Cutting an 11-site piece of the triangular lattice into fragments: lower bounds in the Hubbard model

The sites, with one orbital each, lie on a triangular grid:

 1   2   3       4   5
       6   7   8   9
                10  11

The 16 nearest-neighbour bonds are 1–2–3, 4–5, 6–7–8–9–10–11, 2–6, 3–6, 3–7, 4–8, 4–9, 5–9, 8–10 and 9–11. The Hamiltonian is H = −t Σ hᵢⱼ + Σ εᵢnᵢ + U Σ nᵢ↑nᵢ↓, where hᵢⱼ = Σσ (c†ᵢσ cⱼσ + h.c.) hops along a bond. Here t = 1 and U = 4, so energies are in units of t. The site energy εᵢ is −1 on site 9, and 0 elsewhere.

We bound E₀, the lowest energy of this finite lattice model with 10 electrons, using interacting pieces of at most six sites.

Bounds are rounded outwards (lower ones down, upper ones up), unless marked “about”. Gaps and percentages come from the printed numbers.

From above, the best determinant found, which breaks spin symmetry with |n↑ − n↓| up to 0.87, gives −8.616 and a Lanczos vector of spin 0 over 213,444 determinants gives E₀ ≤ −10.193, with a hopping energy of −13.5. For a lower bound, put xᵢ = nᵢ − 1 and qᵢ = xᵢ²/2. Since Σxᵢ = −1, the on-site terms equal 4Σqᵢ − x₉ − 3, and any multiple μ(Σxᵢ + 1) can be subtracted. If H is cut into pieces, E₀ is at least the sum of their lowest eigenvalues, each taken over all electron numbers N and spins S (Anderson's bound).

Start with the bonds. Each term is shared equally among those of the 16 pieces that contain it. Here μ = −3. Like pieces share a row.

piece | how many | N, S | energy ≥
−h₁₂ + 4q₁ + (4/3)q₂ + 3x₁ + x₂ | 1 | 1, 1/2 | −1.721
−h₂₃ + (4/3)(q₂ + q₃) + x₂ + x₃ | 5 | 2, 0 | −1.442
−h₄₅ + (4/3)q₄ + 2q₅ + x₄ + (3/2)x₅ | 2 | 1, 1/2 | −1.421
−h₄₈ + (4/3)q₄ + q₈ + x₄ + (3/4)x₈ | 3 | 2, 0 | −1.509
−h₄₉ + (4/3)q₄ + 0.8q₉ + x₄ + 0.4x₉ | 2 | 2, 0 | −1.588
−h₅₉ + 2q₅ + 0.8q₉ + 1.5x₅ + 0.4x₉ | 2 | 2, 0 | −1.565
−h₈₉ + q₈ + 0.8q₉ + 0.75x₈ + 0.4x₉ | 1 | 2, 0 | −1.620

So E₀ ≥ −1.721 − 5×1.442 − 2×1.421 − 3×1.509 − 2×1.588 − 2×1.565 − 1.620 = −24.226. The pieces' ground states disagree: ⟨q₅⟩ is 0.205 in {5, 9} but 0.271 in {4, 5} (the symmetry-averaged trial state has 0.128). Moving a little of a term to the piece where it contributes the higher energy raises the sum.

The next table tunes the shares, then adds a free-electron piece that spans the whole graph (its minimum is −Σ|one-electron levels|), and then lets overlapping pieces trade terms Sᵢ·Sⱼ, xᵢxⱼ and longer hops that cancel in the sum. Each entry has its own tuned μ. A piece that lies inside a larger one is dropped. A linking piece is a bond that those rings miss, with its neighbours if that makes at most six.

pieces | how many | sites in each | equal | tuned | free piece | trades | gap/hopping energy | seconds
bonds | 16 | 2 | −24.10 | −23.65 | −14.93 | −14.93 | 35% | 0.8
stars (a site and its neighbours) | 5 | 4–6 | −11.77 | −10.80 | −10.80 | −10.76 | 4.2% | 4.0
connected triples | 24 | 3 | −17.19 | −14.08 | −12.88 | −12.60 | 18% | 2.5
connected sets of four | 32 | 4 | −15.61 | −11.28 | −11.26 | −11.10 | 6.7% | 6.4
fused triangles (joined in pairs where they share a bond) with linking pieces | 6 | 2–4 | −12.96 | −11.98 | −11.60 | −11.53 | 9.9% | 0.6

For the stars, the three steps remove 62%, 0% and 3% of the equal shares' gap. Without the free piece, the tuned bonds do worse than simply dropping U, which gives about −16.92.

Here is a whole certificate on the stars, with the shares from the column “tuned” rounded. Here μ = −0.28, which leaves a constant of −2.72. A piece's slack is its mean in the trial state less its bound.

piece | copies | N, S | energy ≥ | slack
−h₁₂ − 0.59(h₂₃ + h₂₆) − 0.24h₃₆ + 4q₁ + 3.09q₂ + 0.85(q₃ + q₆) + 0.28x₁ + 0.29x₂ + 0.08(x₃ + x₆) | 1 | 4, 0 | −1.394 | 0.064
−0.41(h₂₃ + h₂₆) − 0.5h₃₆ − 0.47(h₃₇ + h₆₇) + 0.91q₂ + 2.15(q₃ + q₆) + 0.95q₇ − 0.01x₂ + 0.06(x₃ + x₆) − 0.04x₇ | 1 | 4, 0 | −1.016 | 0.168
−0.26h₃₆ − 0.53(h₃₇ + h₆₇) − 0.63h₇₈ + q₃ + q₆ + 2.76q₇ + 0.67q₈ + 0.14(x₃ + x₆) + 0.24x₇ + 0.21x₈ | 1 | 4, 0 | −1.227 | 0.197
−(h₄₅ + h₅₉ + h₉,₁₁ + h₁₀,₁₁) − 0.76(h₄₈ + h₈,₁₀) − 0.98(h₄₉ + h₉,₁₀) − 0.86h₈₉ + 3.94(q₄ + q₁₀) + 4(q₅ + q₁₁) + 1.73q₈ + 3.95q₉ + 0.29(x₄ + x₁₀) + 0.28(x₅ + x₁₁) + 0.05x₈ − 0.72x₉ | 1 | 5, 1/2 | −3.790 | 0.068
−0.24(h₄₈ + h₈,₁₀) − 0.02(h₄₉ + h₉,₁₀) − 0.37h₇₈ − 0.14h₈₉ + 0.06(q₄ + q₁₀) + 0.29q₇ + 1.6q₈ + 0.05q₉ − 0.01(x₄ + x₁₀) + 0.08x₇ + 0.02x₈ | 1 | 5, 1/2 | −0.669 | 0.124

So E₀ ≥ −2.72 − 1.394 − 1.016 − 1.227 − 3.790 − 0.669 = −10.816. The slacks add up to 0.621, which is this certificate's gap up to rounding, and 32% of that lies in the piece on {3, 6, 7, 8}. The best entry in the table of all the cuts gives −10.76 ≤ E₀ ≤ −10.193.